A moment hierarchy for spins 1 on a 15-site fragment of the triangular lattice

All 15 sites have spin s = 1. H = Σ J Sᵢ·Sⱼ over 24 bonds:
J = 1 on 1–2, 1–5, 1–6, 2–3, 2–6, 3–4, 3–7, 4–7, 4–8, 5–6, 5–9, 6–9, 7–8, 7–10, 8–10, 9–11, 10–13, 11–12, 11–14, 12–13, 12–14, 12–15, 13–15, 14–15
It has 1.4×10⁷ states and 6 site symmetries. Enclose its ground-state energy E₀.

Bounds are rounded outwards (lower ones down, upper ones up). Gaps and percentages come from the printed bounds.

Luttinger–Tisza. As a matrix, J + diag(μ) ⪰ 0 for μ = 1.76 on {1,4,5,8,14,15}, 2.33 on {2,3,9,10,11,13} and 1.57 on {6,7,12}. Then H + ½Σ μSᵢ² is a sum of squares, and E₀ ≥ −½Σ μ s(s+1) = −½(6×1.76×2 + 6×2.33×2 + 3×1.57×2) ≥ −29.250. With s² instead, unentangled states have ⟨H⟩ ≥ −14.625.

Or split H into solvable pieces and their symmetry images, and add up the minima. S(A) sums the spins on the sites A:
  0.5 S₂·S(1,3,6) ≥ −0.5×1×(3 + 1) = −2 [6 images]
  0.25 S(1,2,6)² ≥ 0; likewise S(3,4,7)², S(5,6,9)², S(7,8,10)², S(11,12,14)² and S(12,13,15)²
  0.25 S(1,5,6)² ≥ 0; likewise S(4,7,8)² and S(12,14,15)²
  0.5 S₁·S₅ ≥ −0.5×1×(1 + 1) = −1; likewise S₄·S₈ and S₁₄·S₁₅
Pairs in several pieces get their full J: 2×0.5 = 1 on 1–2, 1–5, 1–6, 2–3, 2–6 (and pairs equivalent by symmetry). Subtract the squares' s(s+1) terms, 6.75×2 = 13.5. So E₀ ≥ −6×2 − 3×1 − 13.5 = −28.5. Luttinger–Tisza's optimum would make 0.5 S₂·S(1,3,6) ≈ −2.32, below its minimum.

Singlets on 1–6, 3–7, 4–8, 5–9, 10–13, 11–14, 12–15 give E₀ ≤ −7×2 = −14.

Matrix-product states of spin 0 keeping 10, 30, 100 and 300 multiplets (4 s) certify E₀ ≤ −20.979, −21.044, −21.046 and −21.046. From below, minimize ⟨H⟩ over moments that obey ⟨O†O⟩ ≥ 0 for O in a growing span of operators, and two commutator conditions that any ground state meets. Quadratics are Sᵢ·Sⱼ, Sᵢ×Sⱼ and the symmetric traceless tensors SᵢᵃSⱼᵇ (also with i = j). Gaps are relative to the best trial energy, −21.046:
  the identity and the 15 spins, which is Luttinger–Tisza with the best μ (21 moments, <0.1 s): E₀ ≥ −29.188, gap 39%
  + quadratics on the 24 bonds (223 moments, 0.1 s): E₀ ≥ −22.055, gap 4.8%
  + quadratics on 45 pairs within distance 2 (516 moments, 0.5 s): E₀ ≥ −21.825, gap 3.7%
  + quadratics on all 105 pairs (987 moments, 3 s): E₀ ≥ −21.648, gap 2.9%
  + ⟨[H, Sᵢ·Sⱼ×Sₖ]⟩ = 0 (987 moments, 2 s): E₀ ≥ −21.617, gap 2.7%
  + ⟨[O†, [H, O]]⟩ ≥ 0 (987 moments, 9 s): E₀ ≥ −21.502, gap 2.2%
  + Sᵢ(Sⱼ·Sₖ) and Sᵢ·Sⱼ×Sₖ on connected sites (2916 moments, 27 s): E₀ ≥ −21.193, gap 0.70%
So −1.4129 ≤ E₀/15 ≤ −1.4030. Entanglement gains at least −14.625 + 21.046 = 6.421, and the enclosure's width, 0.147, is 2.3% of that.

The quadratics gain 7.54 in reaching −21.648. That bound falls to −22.139 (7% of the gain lost) without Sᵢ·Sⱼ, falls to −25.173 (47% of the gain lost) without Sᵢ×Sⱼ and falls to −21.667 (under 1% of the gain lost) without the tensors.

Uncertified mean ⟨Sᵢ·Sⱼ⟩ in the last relaxation (trial state in brackets), for 51 of the 105 pairs:
  distance 1: −0.825 (−0.770) on 6 pairs like 1–2, −1.573 (−1.574) on 3 pairs like 1–5, −0.227 (−0.260) on 6 pairs like 1–6, −1.307 (−1.322) on 3 pairs like 2–3, −1.040 (−1.030) on 6 pairs like 2–6
  distance 2: 0.479 (0.454) on 6 pairs like 1–3, 0.720 (0.716) on 6 pairs like 1–9
  distance 3: −0.240 (−0.211) on 3 pairs like 1–4
  distance 4: 0.277 (0.255) on 6 pairs like 1–8
  distance 5: 0.002 (−0.001) on 6 pairs like 1–13
The pieces' gap of 35% arises as the trial state's unrounded correlations give 0.5 S₂·S(1,3,6) ≈ −1.56 against −2, 0.25 S(1,2,6)² ≈ 0.47 against 0, 0.25 S(1,5,6)² ≈ 0.45 against 0 and 0.5 S₁·S₅ ≈ −0.79 against −1.

With ⟨H⟩ at most the trial energy, quadratics and commutators certify that in any ground state ⟨Sᵢ·Sⱼ⟩, averaged over the 6 pairs like 1–6, is in [−0.571, 0.072], which leaves its sign open. Likewise S(S+1) ≤ 2.9, so the total spin is at most 1.